10 repelling beads joined by 14 springs

Classical beads a to j move in three dimensions. Each of the springs ab, ae, bc, bg, cd, ch, de, dj, ef, fg, fj, gh, hi, ij has the energy r²/2, and each of the 45 pairs of beads adds 1/r, r being their distance. Springs can cross. Enclose the lowest energy E₀.

Bounds are rounded outwards (lower ones down, upper ones up), the best c down, and energies in other dimensions up. Gaps come from the printed bounds.

For any w > 0, 1/r ≥ m(w) − wr²/2 with m = (3/2)w^(1/3), and equality at w = 1/r³. Giving each pair a weight w leaves Σ m(w) plus a quadratic form in the positions, with the matrix Ω = L − L(w), where L is the springs' graph Laplacian and L(w) that of the weights. So Ω ⪰ 0 proves E₀ ≥ Σ m(w).

Equal weights. The degrees are 2, 3, 3, 3, 3, 3, 3, 3, 2, 3, and det(λ − L) = λ(λ − 1)(λ − 2)²(λ − 3)(λ − 4)²(λ − 5)(λ² − 7λ + 8). Its lowest nonzero root, 1, must cover the eigenvalue 10w of L(w), so w = 0.1 and E₀ ≥ 31.33.

Paths. There are 14, 22, 8, 1 pairs at graph distances D = 1, 2, 3, 4. Try w = c/D³. By Cauchy–Schwarz a pair's r² is at most D times the sum of r² along a shortest path, so it loads each spring there by c/D², shared equally among such paths. The loads, divided by c, are
cd fg: 1 + 4/4 + 2/9 = 2.2222
bc bg ch de dj ef fj gh: 1 + 3/4 + 2/9 + (1/4)/16 = 1.9878
ab ae hi ij: 1 + 3/4 + 1/9 + (1/2)/16 = 1.8924
Loads up to 1 keep Ω ⪰ 0, so c ≈ 0.4500. The unrounded c gives m ≈ 1.1495, 0.5747, 0.3832, 0.2874 and E₀ ≥ 32.08. Testing Ω directly allows c = 0.6035, for 35.38.

Free weights. E is convex in the Gram matrix of the beads, so its minimum in 9 dimensions is easy to find, and its unrounded distances give the best w, here rounded down.
pairs | D | r | w | m
ab ae hi ij | 1 | 1.300 | 0.454 | 1.15286
bc bg ch de dj ef fj gh | 1 | 1.316 | 0.438 | 1.13915
cd fg | 1 | 1.405 | 0.36 | 1.06707
ac ad af ag ci di fi gi | 2 | 2.203 | 0.0934 | 0.68057
bd bf ce cj dh eg fh gj | 2 | 2.086 | 0.11 | 0.71871
be hj | 2 | 1.865 | 0.154 | 0.80402
bh ej | 2 | 2.053 | 0.115 | 0.72944
cg df | 2 | 1.583 | 0.252 | 0.94745
ah aj bi ei | 3 | 3.102 | 0.0334 | 0.48307
bj eh | 3 | 2.773 | 0.0468 | 0.54055
cf dg | 3 | 2.116 | 0.105 | 0.70765
ai | 4 | 3.865 | 0.0173 | 0.38795
Ω has the diagonal 0.634, 1.101, 1, 1, 1.101, 1, 1, 1.101, 0.634, 1.101, and exact elimination finds only the positive pivots 0.634, 0.631, 0.619, 0.511, 0.110, 0.538, 0.01, 0.01, 0.01. So E₀ ≥ 36.831. Weights of 14 digits (<0.01 s) give 36.853198, and with the best of 150 descents in 3D,
36.853198 ≤ E₀ ≤ 36.853199.

Relative to the upper bound, the gap is 15% with equal weights, 13% with paths, 4.0% with the best c and under 0.0001% with free weights. The relaxed optimum spans 3 dimensions (numerically), with Σx² = 11.7, 5.45, 2.50 along its principal axes. The best energies found in 1D (51.3360) and in 2D (38.3376) obey the same bound.